Bounding H² instead of H: five Pauli strings on five qubits

Each site has a spin ½ with Pauli matrices X, Y, Z, and a string is a product of these. Enclose the lowest eigenvalue E₀ of
  (a) H = 2Z₁Z₃ + 3Y₁X₄ − 2X₃X₄ − 4Z₄X₅ − 4X₁Z₂Z₅
  (b) H = −Z₁Z₃ − 2Y₁X₄ − 2X₃X₄ − 2Z₄X₅ + 2X₁Z₂Z₅
  (c) H = 2Z₁Z₃ + 2Y₁X₄ − X₃X₄ + 2Z₄X₅ − 2X₁Z₂Z₅

Bounds are rounded outwards (lower ones down, upper ones up). Percentages come from the rounded numbers as printed.

(a) A sum Σ aP of mutually anticommuting strings squares to Σ a², so it is at least −√(Σ a²). Splitting the terms into such groups,
  2Z₁Z₃ − 2X₃X₄ ≥ −√(4 + 4) = −2√2
  3Y₁X₄ − 4Z₄X₅ − 4X₁Z₂Z₅ ≥ −√(9 + 16 + 16) = −√41
and E₀ ≥ −2√2 − √41 ≥ −9.2316.

In H², only commuting pairs leave cross terms:
  2(2Z₁Z₃)(−4Z₄X₅) = −16Z₁Z₃Z₄X₅
  2(3Y₁X₄)(−2X₃X₄) = −12Y₁X₃
  2(−2X₃X₄)(−4X₁Z₂Z₅) = 16X₁Z₂X₃X₄Z₅
So H² = 49 − 16Z₁Z₃Z₄X₅ − 12Y₁X₃ + 16X₁Z₂X₃X₄Z₅.

Grouping again,
  −12Y₁X₃ + 16X₁Z₂X₃X₄Z₅ ≤ √(144 + 256) = 20
  −16Z₁Z₃Z₄X₅ ≤ 16
Thus H² ≤ 85 and E₀ ≥ −√85 ≥ −9.2196.

For an upper bound, take these blocks side by side (unnormalized, with Z = 1 on ↑):
  (4 + 3i)|↑↑↑⟩ + (−6 − 4i)|↑↑↓⟩ − i|↑↓↑⟩ + 2i|↑↓↓⟩ − 7|↓↑↑⟩ + 5|↓↑↓⟩ + (1 − i)|↓↓↑⟩ + (−1 + i)|↓↓↓⟩ on sites 1, 2 and 3, with ⟨Y₁⟩ = 11/20, ⟨X₃⟩ = −15/16, ⟨X₁Z₂⟩ = −61/80, ⟨Z₁Z₃⟩ = −27/80
  |↑↑⟩ + 4|↑↓⟩ + |↓↑⟩ − 4|↓↓⟩ on sites 4 and 5, with ⟨X₄⟩ = ⟨Z₅⟩ = −15/17, ⟨Z₄X₅⟩ = 8/17
A term's mean is the product of its parts' means in the blocks. This gives ⟨H⟩ = 2·(−27/80) + 3·(11/20)·(−15/17) − 2·(−15/16)·(−15/17) − 4·(8/17) − 4·(−61/80)·(−15/17) = −1421/170 ≤ −8.3588.

Hence −9.2196 ≤ E₀ ≤ −8.3588, a gap of 10% of the trial energy's depth below the spectrum's mean (at 0). Numerically (uncertified) E₀ ≈ −9.2195, so the upper bound has all of the slack, but for rounding.

(b) Grouping the terms,
  −Z₁Z₃ − 2X₃X₄ ≥ −√(1 + 4) = −√5
  −2Y₁X₄ − 2Z₄X₅ + 2X₁Z₂Z₅ ≥ −√(4 + 4 + 4) = −2√3
and E₀ ≥ −2√3 − √5 ≥ −5.7002.

The cross terms are
  2(−Z₁Z₃)(−2Z₄X₅) = 4Z₁Z₃Z₄X₅
  2(−2Y₁X₄)(−2X₃X₄) = 8Y₁X₃
  2(−2X₃X₄)(2X₁Z₂Z₅) = −8X₁Z₂X₃X₄Z₅
So H² = 17 + 4Z₁Z₃Z₄X₅ + 8Y₁X₃ − 8X₁Z₂X₃X₄Z₅.

Grouping again,
  8Y₁X₃ − 8X₁Z₂X₃X₄Z₅ ≤ √(64 + 64) = 8√2
  4Z₁Z₃Z₄X₅ ≤ 4
Thus H² ≤ 21 + 8√2 and E₀ ≥ −5.6846.

For an upper bound, start from the uniform mixture with Y₁X₄ = X₃X₄ = 1. With c = cos θ and s = sin θ, U = exp(iθG/2) has U†PU = cP + i·sPG if P anticommutes with G. Apply U in turn for
  G = Z₁Z₂X₄Z₅, c₁ = 21/29, s₁ = −20/29
  G = X₃Y₄X₅, c₂ = 12/13, s₂ = 5/13
  G = Z₁Y₃X₄, c₃ = 40/41, s₃ = 9/41
Only products of the fixed strings have nonzero means in the starting state, so ⟨Z₁Z₃⟩ = c₂s₃ = 108/533, ⟨Y₁X₄⟩ = c₁c₂c₃ = 10080/15457, ⟨X₃X₄⟩ = c₂c₃ = 480/533, ⟨Z₄X₅⟩ = s₂c₃ = 200/533, ⟨X₁Z₂Z₅⟩ = s₁c₂c₃ = −9600/15457. This gives ⟨H⟩ = −108/533 − 2·(10080/15457) − 2·(480/533) − 2·(200/533) + 2·(−9600/15457) ≤ −5.3006.

Hence −5.6846 ≤ E₀ ≤ −5.3006, a gap of 7.2% of the trial energy's depth below the spectrum's mean (at 0). Numerically E₀ ≈ −5.6845, so the upper bound has over 99% of the slack.

(c) Grouping the terms,
  2Z₁Z₃ + 2Y₁X₄ − 2X₁Z₂Z₅ ≥ −√(4 + 4 + 4) = −2√3
  −X₃X₄ + 2Z₄X₅ ≥ −√(1 + 4) = −√5
and E₀ ≥ −2√3 − √5 ≥ −5.7002.

The cross terms are
  2(2Z₁Z₃)(2Z₄X₅) = 8Z₁Z₃Z₄X₅
  2(2Y₁X₄)(−X₃X₄) = −4Y₁X₃
  2(−X₃X₄)(−2X₁Z₂Z₅) = 4X₁Z₂X₃X₄Z₅
So H² = 17 + 8Z₁Z₃Z₄X₅ − 4Y₁X₃ + 4X₁Z₂X₃X₄Z₅.

Grouping again,
  −4Y₁X₃ + 4X₁Z₂X₃X₄Z₅ ≤ √(16 + 16) = 4√2
  8Z₁Z₃Z₄X₅ ≤ 8
Thus H² ≤ 25 + 4√2 and E₀ ≥ −5.5369.

For an upper bound, start from the uniform mixture with Z₁Z₃ = Z₄X₅ = −1. Apply U in turn for
  G = Y₁Y₄X₅, c₁ = 15/17, s₁ = −8/17
  G = X₁Z₂Z₄Y₅, c₂ = 15/17, s₂ = −8/17
Then ⟨Z₁Z₃⟩ = ⟨Z₄X₅⟩ = −c₁c₂ = −225/289, ⟨Y₁X₄⟩ = s₁ = −8/17, ⟨X₃X₄⟩ = 0, ⟨X₁Z₂Z₅⟩ = −c₁s₂ = 120/289. This gives ⟨H⟩ = 2·(−225/289) + 2·(−8/17) + 2·(−225/289) − 2·(120/289) = −1412/289 ≤ −4.8858.

Hence −5.5369 ≤ E₀ ≤ −4.8858, a gap of 13% of the trial energy's depth below the spectrum's mean (at 0). Numerically E₀ ≈ −5.53686, so the upper bound has over 99% of the slack.